Ground-state bootstrap of two planar rotors with dipole-like coupling

The angles φⱼ have period 2π, and nⱼ = −i ∂/∂φⱼ has no cut-off. H = n₁² + n₂² + V, with
  V = −9 cos(φ₁ + φ₂) − 3 cos(φ₁ − φ₂) + cos 3φ₁ + 2 cos 3φ₂.
Bound the ground energy E₀ on both sides.

Bounds are rounded outwards (lower ones down, upper ones up). Gaps and growth factors come from the printed numbers.

The ground state is invariant under (φ₁, φ₂) → (−φ₁, −φ₂). For an angle θ, write i[H, θ] = 2κm with [θ, m] = i, and V′ = i[m, V]. The stationarity of m sin tθ is the recursion 2κt⟨m cos tθ m⟩ = ⟨V′ sin tθ⟩ − ½κt³⟨cos tθ⟩. For instance, at t = 1:
  θ = 3φ₁: κ = 9, m = (1/3)n₁, V′ = 3 sin(φ₁ + φ₂) + sin(φ₁ − φ₂) − sin 3φ₁
    ⟨m cos θ m⟩ = (−1 − 9⟨cos 3φ₁⟩ + ⟨cos(2φ₁ + φ₂)⟩ + 3⟨cos(2φ₁ − φ₂)⟩ − 3⟨cos(4φ₁ + φ₂)⟩ − ⟨cos(4φ₁ − φ₂)⟩ + ⟨cos 6φ₁⟩)/36
  θ = φ₁ + φ₂: κ = 2, m = 0.5n₁ + 0.5n₂, V′ = 9 sin(φ₁ + φ₂) − 1.5 sin 3φ₁ − 3 sin 3φ₂
    ⟨m cos θ m⟩ = (18 − 4⟨cos(φ₁ + φ₂)⟩ − 3⟨cos(2φ₁ − φ₂)⟩ − 6⟨cos(φ₁ − 2φ₂)⟩ − 18⟨cos(2φ₁ + 2φ₂)⟩ + 3⟨cos(4φ₁ + φ₂)⟩ + 6⟨cos(φ₁ + 4φ₂)⟩)/16
  θ = φ₁ − φ₂: κ = 2, m = 0.5n₁ − 0.5n₂, V′ = 3 sin(φ₁ − φ₂) − 1.5 sin 3φ₁ + 3 sin 3φ₂
    ⟨m cos θ m⟩ = (6 − 4⟨cos(φ₁ − φ₂)⟩ − 3⟨cos(2φ₁ + φ₂)⟩ − 6⟨cos(φ₁ + 2φ₂)⟩ − 6⟨cos(2φ₁ − 2φ₂)⟩ + 3⟨cos(4φ₁ − φ₂)⟩ + 6⟨cos(φ₁ − 4φ₂)⟩)/16

For a real periodic F, H is the local energy ε = (H exp F)/exp F plus a positive form in the operators ∂ⱼ − ∂ⱼF. Take
  F = 1.37 cos(φ₁ + φ₂) + 0.89 cos(φ₁ − φ₂) − 0.06 cos 3φ₁ − 0.11 cos 3φ₂
  ∂₁F = −1.37 sin(φ₁ + φ₂) − 0.89 sin(φ₁ − φ₂) + 0.18 sin 3φ₁
  ∂₂F = −1.37 sin(φ₁ + φ₂) + 0.89 sin(φ₁ − φ₂) + 0.33 sin 3φ₂
  ε = −2.73965 − 6.26 cos(φ₁ + φ₂) − 1.22 cos(φ₁ − φ₂) + 0.46 cos 3φ₁ + 0.1602 cos(2φ₁ + φ₂) + 0.2466 cos(2φ₁ − φ₂) + 0.2937 cos(φ₁ + 2φ₂) + 0.4521 cos(φ₁ − 2φ₂) + 1.01 cos 3φ₂ + 1.8769 cos(2φ₁ + 2φ₂) + 0.7921 cos(2φ₁ − 2φ₂) − 0.2466 cos(4φ₁ + φ₂) − 0.1602 cos(4φ₁ − φ₂) − 0.4521 cos(φ₁ + 4φ₂) − 0.2937 cos(φ₁ − 4φ₂) + 0.0162 cos 6φ₁ + 0.05445 cos 6φ₂
A sum of squares proves ε ≥ −9.27, so E₀ ≥ −9.27.

At level L, an operator O combines products of up to L of V's exponentials, and of up to L − 1 with one nⱼ. Every state has ⟨O†O⟩ ≥ 0, and the ground state is stationary and has ⟨O†[H, O]⟩ ≥ 0 too. The least and greatest ⟨H⟩ that they allow bound E₀, by exactly checked semidefinite duals. The gap is from the lower bound to the best trial energy, relative to the zero-point energy, E₀ − min V ≈ 6.31.

L | operators | lower, from ⟨O†O⟩ alone | lower | upper | gap | seconds
1 | 11 | −9.57 | −9.34 | none | 0.10 | 0.09
2 | 59 | −8.6962 | −8.69501 | −6.31 | 1.2×10⁻⁴ | 4

Trial states give E₀ ≤ −8.613 (a product state) and E₀ ≤ −8.69426 (all |nⱼ| ≤ 15). With constraints left out at level 2:

restriction | lower | distance from the best trial energy grows by
no exponential multiplies an nⱼ | −8.714 | ×26
only multiples of one term's angle | −8.714 | ×26
⟨O†[H, O]⟩ ≥ 0 only at level 1, stationarity kept | −8.6959 | ×2.2
no product of two exponentials | −8.742 | ×64
no new operator uses 3φ₁ | −8.6996 | ×7.1

The constraints bound other means too. The last two columns are uncertified.

mean of | certified at level 2, with ⟨H⟩ ≤ the trial energy | an optimum of ⟨O†O⟩ ≥ 0 at level 1 | product state
cos(φ₁ − φ₂) | [0.7987, 0.8011] | 0.79 | 0.84
cos(φ₁ + φ₂) | [0.85557, 0.85597] | 0.85 | 0.84
cos 3φ₁ | [−0.4138, −0.4126] | −0.54 | −0.43
cos 3φ₂ | [−0.4667, −0.4655] | −0.56 | −0.48
n₁² | [1.2755, 1.2806] | 1.00 | 1.31
n₁n₂ | [0.2411, 0.2455] | 0.24 | 0 within 10⁻⁴
n₂² | [1.4722, 1.4780] | 1.10 | 1.51

The harmonic approximation min V + ½Σω, with min V ≈ −15 and ω ≈ 6, 8.12, gives −7.94, which is provably too high.